Is the CCSD density matrix that of any state? HMgSH with Mg–S at 4.6 Å, (8e, 8o)

The model geometry is planar Cs, with these bond lengths in Å: Mg–S 2.32; Mg–H1 1.69; S–H2 1.34. Angles: S–Mg–H1 180°, H2–S–Mg 94°. From there Mg–S is set to 4.6 Å, the pieces moving rigidly. H is the Coulomb Hamiltonian of 8 electrons in the 8 natural orbitals of a ¹A′ CASSCF/cc-pVDZ solution, with 11 inner orbitals (9 a′, 2 a″) kept full. This finite model is defined by its integrals in double precision, and its lower bounds say nothing about the continuum.

Orbitals (Cs labels; main atomic weights; outer means beyond the valence shells):
1 (a″): S 3pπ
2 (a′): σ(S–H2); S 3p 61%, H2 1s 29%
3 (a′): σ(Mg–H1); H1 1s 66%, Mg 3s 29%
4 (a′): σ(Mg–S); S 3p 58%, Mg 3s 24%
5 (a′): σ*(Mg–S); S 3p 42%, Mg 3s 34%
6 (a′): σ*(Mg–H1); Mg 3p 62%, H1 1s 18%
7 (a′): σ*(S–H2); H2 1s 39%, S 3p 32%, non-valence 19%
8 (a″): outer S d

The determinant Φ with occupations |22220000⟩ lies at −598.1577 hartree. E is H's lowest singlet eigenvalue, in millihartree (mEh) from there, and −E will be called the correlation energy. Which positivity conditions do the CCSD moments break, and does that take the CCSD energy below E?

Energy bounds are rounded outwards (lower ones down, upper ones up), and the Hartree–Fock, MP2, CCSD and CCSD(T) energies towards E. The bounds' gaps, and the percentages that follow, come from the printed numbers.

⟨H⟩ is linear in the one- and two-electron density matrices (the moments), so its minimum under conditions that every state obeys is a lower bound, here certified in interval arithmetic. The minimizing moments are called the optimum. With annihilators a, occupations n = a†a and their total N, ⟨B†B⟩ ≥ 0 for any linear combination B of monomials aa (D), a†a† (Q) or a†a (G). For aaa (T1) or a†aa (T2), the three-electron terms cancel in ⟨B†B + BB†⟩ ≥ 0. The moments are spin-invariant, and obey the sum rules ⟨X(N − 8)⟩ = ⟨XS_z⟩ = 0 for X = 1 or a†a.

Full CI (924 ¹A′ functions) gives a state Ψ with the leading weights |22220000⟩ 0.685, |22202000⟩ 0.279, |22020200⟩ 0.0059, |20220020⟩ 0.0056, |11220011⟩ 0.0036, |22021100⟩ 0.0028. Ψ proves E ≤ −124.512 and is numerically exact, so a lower bound's gap to that is its own slack. MP2, CCSD (iterated from the CISD amplitudes) and CCSD(T) are floating-point values for the same H, on the restricted Hartree–Fock solution that Φ relaxes to. Its HOMO–LUMO gap is 0.19 hartree. In mEh from Φ, it lies at −11.942, MP2 at −75.690, CCSD at −123.402 and CCSD(T) at −124.820.

The CCSD moments are symmetrized matrix elements between its left (Λ) and right states. They obey the sum rules and give its energy, but since the two states differ, squares need not be positive. Like the optima, they are uncertified. In this selection, n with no arrow counts both spins.
rounded mean of | Ψ | CCSD | DQG+T1+T2 | DQG
n₁ | 1.988 | 1.988 | 1.988 | 1.966
n₂ | 1.974 | 1.974 | 1.974 | 1.970
n₃ | 1.969 | 1.970 | 1.969 | 1.962
n₄ | 1.420 | 1.431 | 1.421 | 1.444
n₅ | 0.583 | 0.572 | 0.583 | 0.585
n₆ | 0.028 | 0.027 | 0.028 | 0.031
n₇ | 0.027 | 0.026 | 0.027 | 0.029
n₈ | 0.011 | 0.011 | 0.011 | 0.013
a†₅↑a†₅↓a₄↓a₄↑ | −0.450 | −0.448 | −0.450 | −0.428
a†₆↑a†₆↓a₃↓a₃↑ | −0.092 | −0.093 | −0.092 | −0.098
a†₇↑a†₇↓a₂↓a₂↑ | −0.089 | −0.089 | −0.089 | −0.097

An eigenvalue is the least value of a condition's mean square over B with coefficients of norm 1. For the CCSD moments:
condition | eigenvalue | its operator B
D | −0.00083 | 0.60 a₆↓a₆↑ + 0.45 a₆↓a₅↑ − 0.45 a₆↑a₅↓ − 0.22 a₅↓a₄↑ + 0.22 a₅↑a₄↓ + …
Q | −0.00053 | 0.63 a†₃↑a†₃↓ − 0.51 a†₃↑a†₄↓ + 0.51 a†₃↓a†₄↑ + 0.15 a†₄↑a†₄↓ + 0.14 a†₄↑a†₅↓ + …
G | −0.00083 | 0.39 a†₄↑a₆↑ + 0.39 a†₄↓a₆↓ − 0.37 a†₃↑a₆↑ − 0.37 a†₃↓a₆↓ + 0.27 a†₄↑a₅↑ + …
T1 | −0.00042 | 0.53 a₅↓a₅↑a₃↑ + 0.34 a₆↑a₅↓a₃↑ + 0.31 a₄↓a₄↑a₃↑ − 0.31 a₆↓a₅↑a₃↑ − 0.30 a₅↓a₅↑a₄↑ + …
T2 | −0.0044 | 0.54 a†₄↓a₅↓a₅↑ − 0.44 n₅↓a₄↑ − 0.44 n₅↑a₄↑ + 0.32 n₄↓a₄↑ − 0.19 n₆↑a₄↑ + …

CCSD violates D, for example on orbitals 5 [σ*(Mg–S)] and 7 [σ*(S–H2)]. For B = a₇↑a₅↑, B†B = n₅↑n₇↑ has the mean 0.00389 in Ψ, but −0.00016 in CCSD.

CCSD violates Q, for example on orbitals 2 [σ(S–H2)] and 4 [σ(Mg–S)]. For B = a†₂↑a†₄↑, B†B = (1−n₂↑)(1−n₄↑) = 1 − n₂↑ − n₄↑ + n₂↑n₄↑ has the mean 0.00382 in Ψ, but −0.00016 in CCSD.

CCSD violates G, for example on orbitals 2 [σ(S–H2)] and 5 [σ*(Mg–S)]. For B = a†₂↑a₅↑, B†B = (1−n₂↑)n₅↑ = n₅↑ − n₂↑n₅↑ has the mean 0.00387 in Ψ, but −0.00013 in CCSD.

CCSD violates T1, for example on orbitals 3 [σ(Mg–H1)], 4 [σ(Mg–S)] and 5 [σ*(Mg–S)]. Take B₁ = a₄↑a₃↓a₃↑, B₂ = a₄↓a₄↑a₃↑, B₃ = a₅↓a₅↑a₃↑ and B₄ = a₅↓a₅↑a₄↑ (braces are anticommutators).
rounded mean of | Ψ | CCSD
{B₁†, B₁} = n₃↑n₃↓n₄↑ + (1−n₃↑)(1−n₃↓)(1−n₄↑) = 1 − n₃↑ − n₃↓ − n₄↑ + n₃↑n₃↓ + n₃↑n₄↑ + n₃↓n₄↑ | 0.701368 | 0.700252
{B₂†, B₂} = n₃↑n₄↑n₄↓ + (1−n₃↑)(1−n₄↑)(1−n₄↓) | 0.701177 | 0.700212
{B₃†, B₃} = n₃↑n₅↑n₅↓ + (1−n₃↑)(1−n₅↑)(1−n₅↓) | 0.291571 | 0.292765
{B₄†, B₄} = n₄↑n₅↑n₅↓ + (1−n₄↑)(1−n₅↑)(1−n₅↓) | 0.001028 | 0.000830
{B₁†, B₂} = −[n₃↑n₄↑ − (1−n₃↑)(1−n₄↑)]a†₃↓a₄↓ = (1 − n₃↑ − n₄↑)a†₃↓a₄↓ | 0.000002 | 0.000014
{B₁†, B₃} = [n₃↑ + (1−n₃↑)]a†₃↓a†₄↑a₅↓a₅↑ = a†₃↓a†₄↑a₅↓a₅↑ | −0.005455 | −0.008767
{B₁†, B₄} = [n₄↑ + (1−n₄↑)]a†₃↑a†₃↓a₅↓a₅↑ = a†₃↑a†₃↓a₅↓a₅↑ | −0.013578 | −0.016162
{B₂†, B₃} = [n₃↑ + (1−n₃↑)]a†₄↑a†₄↓a₅↓a₅↑ = a†₄↑a†₄↓a₅↓a₅↑ | −0.449928 | −0.447966
{B₂†, B₄} = −[n₄↑ + (1−n₄↑)]a†₃↑a†₄↓a₅↓a₅↑ = −a†₃↑a†₄↓a₅↓a₅↑ | −0.005455 | −0.008767
{B₃†, B₄} = [n₅↑n₅↓ − (1−n₅↑)(1−n₅↓)]a†₃↑a₄↑ = −(1 − n₅↑ − n₅↓)a†₃↑a₄↑ | 0.004519 | 0.007366
For B = B₁ − 6B₂ − 10B₃ + 41B₄, the last column gives ⟨B†B + BB†⟩ = 0.700252 + 36×0.700212 + 100×0.292765 + 1681×0.000830 − 12×0.000014 + 20×0.008767 − 82×0.016162 − 120×0.447966 + 492×0.008767 − 820×0.007366 = −0.053174, against 0.811508 in Ψ.

CCSD violates T2, for example on orbitals 3 [σ(Mg–H1)], 4 [σ(Mg–S)], 5 [σ*(Mg–S)], 6 [σ*(Mg–H1)] and 7 [σ*(S–H2)]. Take B₁ = a†₅↓a₄↑a₃↑, B₂ = a†₄↓a₅↑a₃↑, B₃ = a†₄↓a₇↑a₃↑ and B₄ = a†₄↓a₆↑a₃↑.
rounded mean of | Ψ | CCSD
{B₁†, B₁} = n₃↑n₄↑(1−n₅↓) + (1−n₃↑)(1−n₄↑)n₅↓ = n₅↓ + n₃↑n₄↑ − n₃↑n₅↓ − n₄↑n₅↓ | 0.70124 | 0.70016
{B₂†, B₂} = n₃↑(1−n₄↓)n₅↑ + (1−n₃↑)n₄↓(1−n₅↑) | 0.29274 | 0.29395
{B₃†, B₃} = n₃↑(1−n₄↓)n₇↑ + (1−n₃↑)n₄↓(1−n₇↑) | 0.01362 | 0.01256
{B₄†, B₄} = n₃↑(1−n₄↓)n₆↑ + (1−n₃↑)n₄↓(1−n₆↑) | 0.00276 | 0.00263
{B₁†, B₂} = −[n₃↑ + (1−n₃↑)]a†₄↑a†₄↓a₅↓a₅↑ = −a†₄↑a†₄↓a₅↓a₅↑ | 0.44993 | 0.44797
{B₁†, B₃} = [n₃↑ + (1−n₃↑)]a†₄↑a†₄↓a₇↑a₅↓ = a†₄↑a†₄↓a₇↑a₅↓ | 0.00232 | 0.00254
{B₁†, B₄} = [n₃↑ + (1−n₃↑)]a†₄↑a†₄↓a₆↑a₅↓ = a†₄↑a†₄↓a₆↑a₅↓ | 0.00869 | 0.01017
{B₂†, B₃} = [n₃↑(1−n₄↓) − (1−n₃↑)n₄↓]a†₅↑a₇↑ = (n₃↑ − n₄↓)a†₅↑a₇↑ | 0.00202 | 0.00251
{B₂†, B₄} = [n₃↑(1−n₄↓) − (1−n₃↑)n₄↓]a†₅↑a₆↑ = (n₃↑ − n₄↓)a†₅↑a₆↑ | 0.00799 | 0.01029
{B₃†, B₄} = [n₃↑(1−n₄↓) − (1−n₃↑)n₄↓]a†₇↑a₆↑ = (n₃↑ − n₄↓)a†₇↑a₆↑ | −0.00283 | −0.00254
For B = 3B₁ − 5B₂ + 2B₃ + 9B₄, the last column gives ⟨B†B + BB†⟩ = 9×0.70016 + 25×0.29395 + 4×0.01256 + 81×0.00263 − 30×0.44797 + 12×0.00254 + 54×0.01017 − 20×0.00251 − 90×0.01029 − 36×0.00254 = −0.01372, against 0.04552 in Ψ.

The lower bounds L are:
conditions | L | gap over −E | seconds
DQ | −725.171 | 482% | 0.2
DQG | −129.248 | 3.8% | 0.5
DQG+T1 | −125.921 | 1.1% | 0.9
DQG+T1+T2 | −124.549 | 0.030% | 6.2
Each comes with an identity ⟨H⟩ − L = a sum of squares, which holds for any moments that obey the sum rules. Split by condition, the certificates found give, in mEh:
certificate | moments | D | Q | G | T1 | T2 | rounding | ⟨H⟩ − L
DQ | Ψ | 272.670 | 327.988 | – | – | – | 0.001 | 600.659
DQ | CCSD | 272.728 | 329.041 | – | – | – | 0.000 | 601.769
DQG | Ψ | 1.510 | 0.672 | 2.553 | – | – | 0.001 | 4.736
DQG | CCSD | 1.774 | 0.970 | 3.102 | – | – | 0.000 | 5.846
DQG+T1 | Ψ | 0.204 | 0.056 | 0.569 | 0.580 | – | 0.000 | 1.409
DQG+T1 | CCSD | 0.285 | 0.162 | 1.291 | 0.782 | – | −0.001 | 2.519
DQG+T1+T2 | Ψ | 0.001 | 0.002 | 0.010 | 0.004 | 0.020 | 0.000 | 0.037
DQG+T1+T2 | CCSD | 0.023 | 0.228 | 0.044 | 0.092 | 0.760 | 0.000 | 1.147

CCSD is at least 1.110 mEh above E (about 0.89% of −E), although no state has its moments. Only DQG+T1+T2 shows that CCSD(T) is below E, and puts it at least 0.271 mEh below (about 0.22% of −E). MP2 is at least 48.822 mEh above E (about 39% of −E).